Closed-form bounds for decapentaene in the Hubbard model

The molecule is C₁₀H₁₂, with the SMILES C=CC=CC=CC=CC=C. Its 10 carbons, numbered in that order, have one π orbital each, and the nine bonds are 1–2–…–10. The Hamiltonian is H = −t Σ hᵢⱼ + U Σ nᵢ↑nᵢ↓, where hᵢⱼ = Σσ (c†ᵢσ cⱼσ + h.c.) hops along a bond. Here t = 1 and U = 3, so energies are in units of t.

We bracket E₀, the lowest energy of this finite lattice model with 10 π electrons, from the bond graph and its spectrum. Working figures are rounded, while bounds come from interval arithmetic.

Bounds are rounded outwards (lower ones down, upper ones up), and working figures to the nearest. Gaps and percentages come from the printed bounds, and a percentage after “at least” is rounded down.

The graph is bipartite, with the five atoms 1, 3, 5, 7 and 9 on one sublattice and five on the other, so by Lieb's theorem the ground state has spin 0. Its adjacency matrix A has no zero eigenvalues, and the eigenvalues are ±x, where y = x² solves y⁵ − 9y⁴ + 28y³ − 35y² + 15y − 1 = 0. So x = 1.91899, 1.68251, 1.30972, 0.83083 and 0.28463. Dropping the repulsion gives E₀ ≥ −2Σx ≥ −12.054.

At half filling the repulsion equals 1.5Σ(nᵢ − 1)². Shared equally among each atom's bonds, it leaves 9 dimers, whose lowest states are singlets at w/2 − √(w²/4 + 4), with w the mean of 3/degree over the two ends.

degrees | bonds | w | energy ≥
1 and 2 | 2 | 9/4 | −1.1697
2 and 2 | 7 | 3/2 | −1.3861

These add up to −12.0421. Give each atom all of its repulsion and half of each hop. Its d neighbours act as one orbital with hopping √d/2, so that star's lowest energy is 0.75 − √(0.5625 + d). With two of degree 1 and eight of degree 2, E₀ ≥ −2×0.5000 − 8×0.8508 = −7.8064.

Langer and Mattis's bound splits H − 7.5 by spin, into two copies of Tσ + 0.75Σsᵢ(nᵢσ − ½), where Tσ is one spin's hopping and sᵢ = 2nᵢ,−σ − 1 = ±1 is conserved. With s the diagonal matrix of those signs, each is at least −½tr√(A² + 0.5625 − 0.75(As + sA)). Changing sign on one sublattice reverses only the last term, so by concavity it can be dropped:
E₀ ≥ 7.5 − tr√(A² + 0.5625) ≈ 7.5 − 2(2.0603 + 1.8421 + 1.5093 + 1.1193 + 0.8022) = −7.1664, and the certified bound is E₀ ≥ −7.167.

For upper bounds, let the two spins fill the negative levels of −A with opposite staggered potentials ±Δ. At Δ = 1, with ω = √(x² + Δ²), each eigenvalue ±x contributes −x²/ω to the hopping energy and Δ/ω to the total staggered moment.

x | eigenvalues | ω | x²/ω | Δ/ω
1.91899 | 2 | 2.1639 | 1.7018 | 0.4621
1.68251 | 2 | 1.9573 | 1.4463 | 0.5109
1.30972 | 2 | 1.6478 | 1.0410 | 0.6069
0.83083 | 2 | 1.3001 | 0.5309 | 0.7692
0.28463 | 2 | 1.0397 | 0.0779 | 0.9618

The hopping energy is −9.5958, and the moment per atom is m = 0.66218. Each atom's double occupancy is (1 − mᵢ²)/4, and uneven moments only lower the total, so this spin-density wave's repulsion is at most 7.5(1 − m²) ≈ 4.2114, and E₀ ≤ −5.384. A self-consistent unrestricted determinant reaches −5.411, with |n↑ − n↓| = 0.78 (1, 10), 0.63 (3, 8), 0.62 (4, 5, 6, 7) and 0.60 (2, 9) on the atoms in brackets.

The free determinant Φ can also be mixed with Σ(nᵢ↑ − ½)(nᵢ↓ − ½)Φ. Φ's bond orders pᵢⱼ = (sign A)ᵢⱼ are 0.858 (1–2), 0.500 (2–3), 0.747 (3–4), 0.544 (4–5) and 0.730 (5–6) up to symmetry. Before rounding, they have Σp⁴ = 2.3554 over all pairs and Σp³ = 3.0553 over bonds. By Wick's theorem the new state has norm² v = (10 + 2×2.3554)/16 = 0.9194, and lies (12.0534 + 2×3.0553)/(4v) = 4.9391 above Φ. This two-state mixture has about −4.5534 + 2.46955 − √(2.46955² + 9v), and gives E₀ ≤ −5.875.

A product of singlets puts the two-electron ground state on 1–2, 3–4, 5–6, 7–8 and 9–10 (1.5 − √6.25 = −1.0000 each). The other four bonds average to zero, so E₀ ≤ −5.000.

With the two-state mixture, −7.167 ≤ E₀ ≤ −5.875, a gap of 22% of that state's binding energy from separate atoms. A Lanczos vector over 63,504 determinants reaches −6.467, so at least 45% of that gap is on the upper side. Redoing the closed-form constructions at other U, with Δ retuned (to 0, the free determinant, for U ≤ 1), gives:

U | E₀ ≥ | ≤ spin-density wave | ≤ two-state mixture | ≤ product of singlets | gap to the best of these
0.5 | −10.904 | −10.803 | −10.849 | −8.827 | 0.51%
1 | −9.933 | −9.553 | −9.732 | −7.807 | 2.1%
2 | −8.371 | −7.144 | −7.710 | −6.180 | 8.6%
4 | −6.218 | −4.232 | −4.145 | −4.142 | 47%
8 | −3.924 | −2.215 | 2.358 | −2.360 | 66%
16 | −2.161 | −1.120 | 14.877 | −1.231 | 76%